Ground-state bootstrap of two planar rotors with gear-like coupling

The angles φⱼ have period 2π, and nⱼ = −i ∂/∂φⱼ has no cut-off. H = n₁² + n₂² + V, with
  V = −4 cos φ₁ − 4 cos φ₂ − 4 cos(2φ₁ + φ₂).
Bound the ground energy E₀ on both sides.

Bounds, including derived ones, are rounded outwards (lower ones down, upper ones up). Gaps and growth factors come from the printed numbers.

The ground state is invariant under (φ₁, φ₂) → (−φ₁, −φ₂). For an angle θ, write i[H, θ] = 2κm with [θ, m] = i, and V′ = i[m, V]. The stationarity of m sin tθ is the recursion 2κt⟨m cos tθ m⟩ = ⟨V′ sin tθ⟩ − ½κt³⟨cos tθ⟩. For instance, at t = 1:
  θ = 2φ₁ + φ₂: κ = 5, m = 0.4n₁ + 0.2n₂, V′ = 1.6 sin φ₁ + 0.8 sin φ₂ + 4 sin(2φ₁ + φ₂)
    ⟨m cos θ m⟩ = 0.2 + 0.04⟨cos 2φ₁⟩ + 0.08⟨cos(φ₁ + φ₂)⟩ − 0.25⟨cos(2φ₁ + φ₂)⟩ − 0.08⟨cos(3φ₁ + φ₂)⟩ − 0.04⟨cos(2φ₁ + 2φ₂)⟩ − 0.2⟨cos(4φ₁ + 2φ₂)⟩
  θ = φ₁: κ = 1, m = n₁, V′ = 4 sin φ₁ + 8 sin(2φ₁ + φ₂)
    ⟨m cos θ m⟩ = 1 − 0.25⟨cos φ₁⟩ − ⟨cos 2φ₁⟩ + 2⟨cos(φ₁ + φ₂)⟩ − 2⟨cos(3φ₁ + φ₂)⟩
  θ = φ₂: κ = 1, m = n₂, V′ = 4 sin φ₂ + 4 sin(2φ₁ + φ₂)
    ⟨m cos θ m⟩ = 1 − 0.25⟨cos φ₂⟩ + ⟨cos 2φ₁⟩ − ⟨cos 2φ₂⟩ − ⟨cos(2φ₁ + 2φ₂)⟩

For a real periodic F, H is the local energy ε = (H exp F)/exp F plus a positive form in the operators ∂ⱼ − ∂ⱼF. Take
  F = 1.3 cos φ₁ + 1.3 cos φ₂ + 0.3 cos(2φ₁ + φ₂)
  ∂₁F = −1.3 sin φ₁ − 0.6 sin(2φ₁ + φ₂)
  ∂₂F = −1.3 sin φ₂ − 0.3 sin(2φ₁ + φ₂)
  ε = −1.915 − 2.7 cos φ₁ − 2.7 cos φ₂ + 0.455 cos 2φ₁ − 0.78 cos(φ₁ + φ₂) + 0.845 cos 2φ₂ − 2.5 cos(2φ₁ + φ₂) + 0.78 cos(3φ₁ + φ₂) + 0.39 cos(2φ₁ + 2φ₂) + 0.225 cos(4φ₁ + 2φ₂)
A sum of squares proves ε ≥ −8.03, so E₀ ≥ −8.03. With more harmonics,
  F = 1.82 cos φ₁ + 1.34 cos φ₂ + 0.37 cos(φ₁ + φ₂) − 0.07 cos 2φ₂ + 0.24 cos(2φ₁ + φ₂) − 0.04 cos(3φ₁ + φ₂)
  ε = −2.8527 − 2.875 cos φ₁ − 3.1458 cos φ₂ + 1.3938 cos 2φ₁ − 0.1336 cos(φ₁ + φ₂) + 0.0518 cos(φ₁ − φ₂) + 0.6178 cos 2φ₂ + 0.0536 cos 3φ₁ − 1.9082 cos(2φ₁ + φ₂) + 0.0336 cos(2φ₁ − φ₂) + 0.4958 cos(φ₁ + 2φ₂) − 0.1876 cos 3φ₂ + 0.4736 cos(3φ₁ + φ₂) − 0.0056 cos(3φ₁ − φ₂) + 0.4585 cos(2φ₁ + 2φ₂) − 0.0518 cos(φ₁ + 3φ₂) + 0.0098 cos 4φ₂ − 0.2184 cos(4φ₁ + φ₂) + 0.2128 cos(3φ₁ + 2φ₂) − 0.0336 cos(2φ₁ + 3φ₂) + 0.0848 cos(4φ₁ + 2φ₂) + 0.0056 cos(3φ₁ + 3φ₂) − 0.0672 cos(5φ₁ + 2φ₂) + 0.008 cos(6φ₁ + 2φ₂)
Now ε ≥ −7.69, so E₀ ≥ −7.69.

At level L, an operator O combines products of up to L of V's exponentials, and of up to L − 1 with one nⱼ. Every state has ⟨O†O⟩ ≥ 0, and the ground state is stationary and has ⟨O†[H, O]⟩ ≥ 0 too. The least and greatest ⟨H⟩ that they allow bound E₀, by exactly checked semidefinite duals. The gap is from the lower bound to the best trial energy, relative to the zero-point energy, E₀ − min V ≈ 4.53.

L | operators | lower, from ⟨O†O⟩ alone | lower | upper | gap | seconds
1 | 9 | −7.77 | −7.73 | none | 0.056 | 0.08
2 | 35 | −7.4801 | −7.4755 | −1.43 | 2.9×10⁻⁴ | 0.6
3 | 85 | −7.47474 | −7.474205 | −5.15 | 5.3×10⁻⁶ | 9

Trial states give E₀ ≤ −7.29 (a product state) and E₀ ≤ −7.474181 (all |nⱼ| ≤ 15). With constraints left out at level 2:

restriction | lower | distance from the best trial energy grows by
no exponential multiplies an nⱼ | −7.498 | ×18
⟨O†[H, O]⟩ ≥ 0 only at level 1, stationarity kept | −7.4794 | ×4.0
no product of two exponentials | −7.486 | ×9.0
no new operator uses 2φ₁ + φ₂ | −7.4768 | ×2.0
no new operator uses φ₁ | −7.486 | ×9.0

The constraints bound other means too. The last two columns are uncertified.

mean of | certified at level 2, with ⟨H⟩ ≤ the trial energy | an optimum of ⟨O†O⟩ ≥ 0 at level 1 | product state
cos(2φ₁ + φ₂) | [0.64634, 0.64714] | 0.67 | 0.58
cos φ₁ | [0.89604, 0.89702] | 0.90 | 0.91
cos φ₂ | [0.84191, 0.84291] | 0.83 | 0.86
n₁² | [1.2657, 1.2707] | 1.12 | 1.26
n₁n₂ | [0.3020, 0.3045] | 0.25 | 0 within 10⁻⁴
n₂² | [0.7986, 0.8039] | 0.69 | 0.85

O = 0.6 sin φ₁ − sin φ₂ − 0.1 sin(2φ₁ + φ₂) has zero mean, ⟨O[H, O]⟩ ≤ 1.043 and ⟨O²⟩ ≥ 0.382, so E₁ − E₀ ≤ 2.731 (diagonalization gives 2.605). The harmonic approximation min V + ½Σω, with min V ≈ −12 and ω ≈ 2.83, 6.93, gives −7.12, which is provably too high.